Frustration among twelve commuting Pauli strings on six qubits

Each site has a spin ½ with Pauli matrices X, Y, Z, and a string is a product of these. Using the relations among its commuting terms, find the lowest eigenvalue E₀ of
  (a) H = Z₁X₂ − Y₅Y₆ − X₁Z₂X₃ − Z₁Z₃Z₄ − X₃X₄Y₅ − X₃X₄Y₆ − Y₁Z₂Y₃Z₄ − X₁Z₂X₄Y₅ − Z₁Y₃Y₄Y₅ − Z₁Z₃X₅Z₆ − X₂Z₃X₅Z₆ + X₂Z₃Z₅X₆
  (b) H = Z₁Z₂ − 2Y₅X₆ − 3X₁X₂X₃ − Y₁Y₂X₃ − 3Z₁Z₃X₄ − Z₂Z₃X₄ + 3X₃Y₄Y₅ − 2X₃Y₄X₆ + X₄X₅Z₆ + 2X₄Z₅Y₆ + 3Y₁X₂Y₃X₄ + 2X₃Z₄Z₅Z₆
  (c) H = −2Y₁Z₂ − 2Y₅X₆ − X₁Y₂X₃ − Y₁Z₃X₄ − Z₂Z₃X₄ − 2X₃Y₄Y₅ + 2X₃Y₄X₆ − X₄Z₅Y₆ − 2X₄X₅Z₆ − 2X₁Y₂Y₄Y₅ + 2X₁Y₂Y₄X₆ + Z₂Z₃Z₅Y₆
  (d) H = −X₁Z₂ + Y₅Y₆ + Z₁X₂X₃ − Y₁Y₂X₃ − X₁Z₃Z₄ − Z₂Z₃Z₄ − X₃X₄Y₅ + X₃X₄Y₆ + X₁Z₂Y₅Y₆ − Z₂Y₃Y₄Y₅ − Z₂Y₃Y₄Y₆ − X₃Y₄X₅X₆

(a) Give each string the sign that H favours: g₁ = −Z₁X₂, g₂ = Y₅Y₆, g₃ = X₁Z₂X₃, g₄ = Z₁Z₃Z₄, g₅ = X₃X₄Y₅, g₆ = X₃X₄Y₆, g₇ = Y₁Z₂Y₃Z₄, g₈ = X₁Z₂X₄Y₅, g₉ = Z₁Y₃Y₄Y₅, g₁₀ = Z₁Z₃X₅Z₆, g₁₁ = X₂Z₃X₅Z₆, g₁₂ = −X₂Z₃Z₅X₆. With the projectors uₖ = (1 − gₖ)/2,
  H = −12 + 2u₁ + 2u₂ + 2u₃ + 2u₄ + 2u₅ + 2u₆ + 2u₇ + 2u₈ + 2u₉ + 2u₁₀ + 2u₁₁ + 2u₁₂.

Where a product is −1, at least one factor is −1. Among the frustrated products are
  g₂g₁₁g₁₂ = (X₂Z₃Z₅X₆)(−X₂Z₃Z₅X₆) = −1, so u₂ + u₁₁ + u₁₂ ≥ 1
  g₃g₄g₇ = (−Y₁Z₂Y₃Z₄)(Y₁Z₂Y₃Z₄) = −1, so u₃ + u₄ + u₇ ≥ 1
With weights 2 and 2 they add up to 2u₂ + 2u₃ + 2u₄ + 2u₇ + 2u₁₁ + 2u₁₂ ≥ 4. No coefficient exceeds H's, so E₀ ≥ −12 + 4 = −8.

The strings g₁, g₂, g₃, g₄, g₅ and g₁₀ are independent, so some state has g₁ = g₂ = g₃ = g₅ = g₁₀ = 1, g₄ = −1. In it
  g₆ = g₂g₅ = 1
  g₇ = −g₃g₄ = 1
  g₈ = g₃g₅ = 1
  g₉ = −g₄g₅ = 1
  g₁₁ = −g₁g₁₀ = −1
  g₁₂ = g₁g₂g₁₀ = 1
It pays for g₄ and g₁₁, and has energy −12 + 2 + 2 = −8. The bounds meet, so E₀ = −8.

(b) Let g₁ = −Z₁Z₂, g₂ = Y₅X₆, g₃ = X₁X₂X₃, g₄ = Y₁Y₂X₃, g₅ = Z₁Z₃X₄, g₆ = Z₂Z₃X₄, g₇ = −X₃Y₄Y₅, g₈ = X₃Y₄X₆, g₉ = −X₄X₅Z₆, g₁₀ = −X₄Z₅Y₆, g₁₁ = −Y₁X₂Y₃X₄, g₁₂ = −X₃Z₄Z₅Z₆. Then
  H = −24 + 2u₁ + 4u₂ + 6u₃ + 2u₄ + 6u₅ + 2u₆ + 6u₇ + 4u₈ + 2u₉ + 4u₁₀ + 6u₁₁ + 4u₁₂.

Among the frustrated products are
  g₁g₅g₆ = (−Z₂Z₃X₄)(Z₂Z₃X₄) = −1, so u₁ + u₅ + u₆ ≥ 1
  g₂g₇g₈ = (−X₃Y₄X₆)(X₃Y₄X₆) = −1, so u₂ + u₇ + u₈ ≥ 1
  g₂g₉g₁₀ = (X₄Z₅Y₆)(−X₄Z₅Y₆) = −1, so u₂ + u₉ + u₁₀ ≥ 1
With weights 2, 2 and 2 they add up to 2u₁ + 4u₂ + 2u₅ + 2u₆ + 2u₇ + 2u₈ + 2u₉ + 2u₁₀ ≥ 6, so E₀ ≥ −24 + 6 = −18.

The strings g₁, g₂, g₃, g₅, g₇ and g₉ are independent, so some state has g₁ = g₃ = g₅ = g₇ = g₉ = 1, g₂ = −1. In it
  g₄ = g₁g₃ = 1
  g₆ = −g₁g₅ = −1
  g₈ = −g₂g₇ = 1
  g₁₀ = −g₂g₉ = 1
  g₁₁ = g₃g₅ = 1
  g₁₂ = g₇g₉ = 1
It pays for g₂ and g₆, and has energy −24 + 4 + 2 = −18. The bounds meet, so E₀ = −18.

(c) Let g₁ = Y₁Z₂, g₂ = Y₅X₆, g₃ = X₁Y₂X₃, g₄ = Y₁Z₃X₄, g₅ = Z₂Z₃X₄, g₆ = X₃Y₄Y₅, g₇ = −X₃Y₄X₆, g₈ = X₄Z₅Y₆, g₉ = X₄X₅Z₆, g₁₀ = X₁Y₂Y₄Y₅, g₁₁ = −X₁Y₂Y₄X₆, g₁₂ = −Z₂Z₃Z₅Y₆. Then
  H = −19 + 4u₁ + 4u₂ + 2u₃ + 2u₄ + 2u₅ + 4u₆ + 4u₇ + 2u₈ + 4u₉ + 4u₁₀ + 4u₁₁ + 2u₁₂.

Among the frustrated products are
  g₂g₆g₇ = (X₃Y₄X₆)(−X₃Y₄X₆) = −1, so u₂ + u₆ + u₇ ≥ 1
  g₅g₈g₁₂ = (Z₂Z₃Z₅Y₆)(−Z₂Z₃Z₅Y₆) = −1, so u₅ + u₈ + u₁₂ ≥ 1
With weights 4 and 2 they add up to 4u₂ + 2u₅ + 4u₆ + 4u₇ + 2u₈ + 2u₁₂ ≥ 6, so E₀ ≥ −19 + 6 = −13.

The strings g₁, g₂, g₃, g₄, g₆ and g₈ are independent, so some state has g₁ = g₃ = g₄ = g₆ = g₈ = 1, g₂ = −1. In it
  g₅ = g₁g₄ = 1
  g₇ = −g₂g₆ = 1
  g₉ = −g₂g₈ = 1
  g₁₀ = g₃g₆ = 1
  g₁₁ = −g₂g₃g₆ = 1
  g₁₂ = −g₁g₄g₈ = −1
It pays for g₂ and g₁₂, and has energy −19 + 4 + 2 = −13. The bounds meet, so E₀ = −13.

(d) Let g₁ = X₁Z₂, g₂ = −Y₅Y₆, g₃ = −Z₁X₂X₃, g₄ = Y₁Y₂X₃, g₅ = X₁Z₃Z₄, g₆ = Z₂Z₃Z₄, g₇ = X₃X₄Y₅, g₈ = −X₃X₄Y₆, g₉ = −X₁Z₂Y₅Y₆, g₁₀ = Z₂Y₃Y₄Y₅, g₁₁ = Z₂Y₃Y₄Y₆, g₁₂ = X₃Y₄X₅X₆. Then
  H = −12 + 2u₁ + 2u₂ + 2u₃ + 2u₄ + 2u₅ + 2u₆ + 2u₇ + 2u₈ + 2u₉ + 2u₁₀ + 2u₁₁ + 2u₁₂.

Among the frustrated products are
  g₁g₃g₄ = (−Y₁Y₂X₃)(Y₁Y₂X₃) = −1, so u₁ + u₃ + u₄ ≥ 1
  g₆g₇g₁₀ = (−Z₂Y₃Y₄Y₅)(Z₂Y₃Y₄Y₅) = −1, so u₆ + u₇ + u₁₀ ≥ 1
With weights 2 and 2 they add up to 2u₁ + 2u₃ + 2u₄ + 2u₆ + 2u₇ + 2u₁₀ ≥ 4, so E₀ ≥ −12 + 4 = −8.

The strings g₁, g₂, g₃, g₅, g₇ and g₁₂ are independent, so some state has g₁ = g₂ = g₃ = g₅ = g₇ = g₁₂ = 1. In it
  g₄ = −g₁g₃ = −1
  g₆ = g₁g₅ = 1
  g₈ = g₂g₇ = 1
  g₉ = g₁g₂ = 1
  g₁₀ = −g₁g₅g₇ = −1
  g₁₁ = g₁g₂g₅g₇ = 1
It pays for g₄ and g₁₀, and has energy −12 + 2 + 2 = −8. The bounds meet, so E₀ = −8.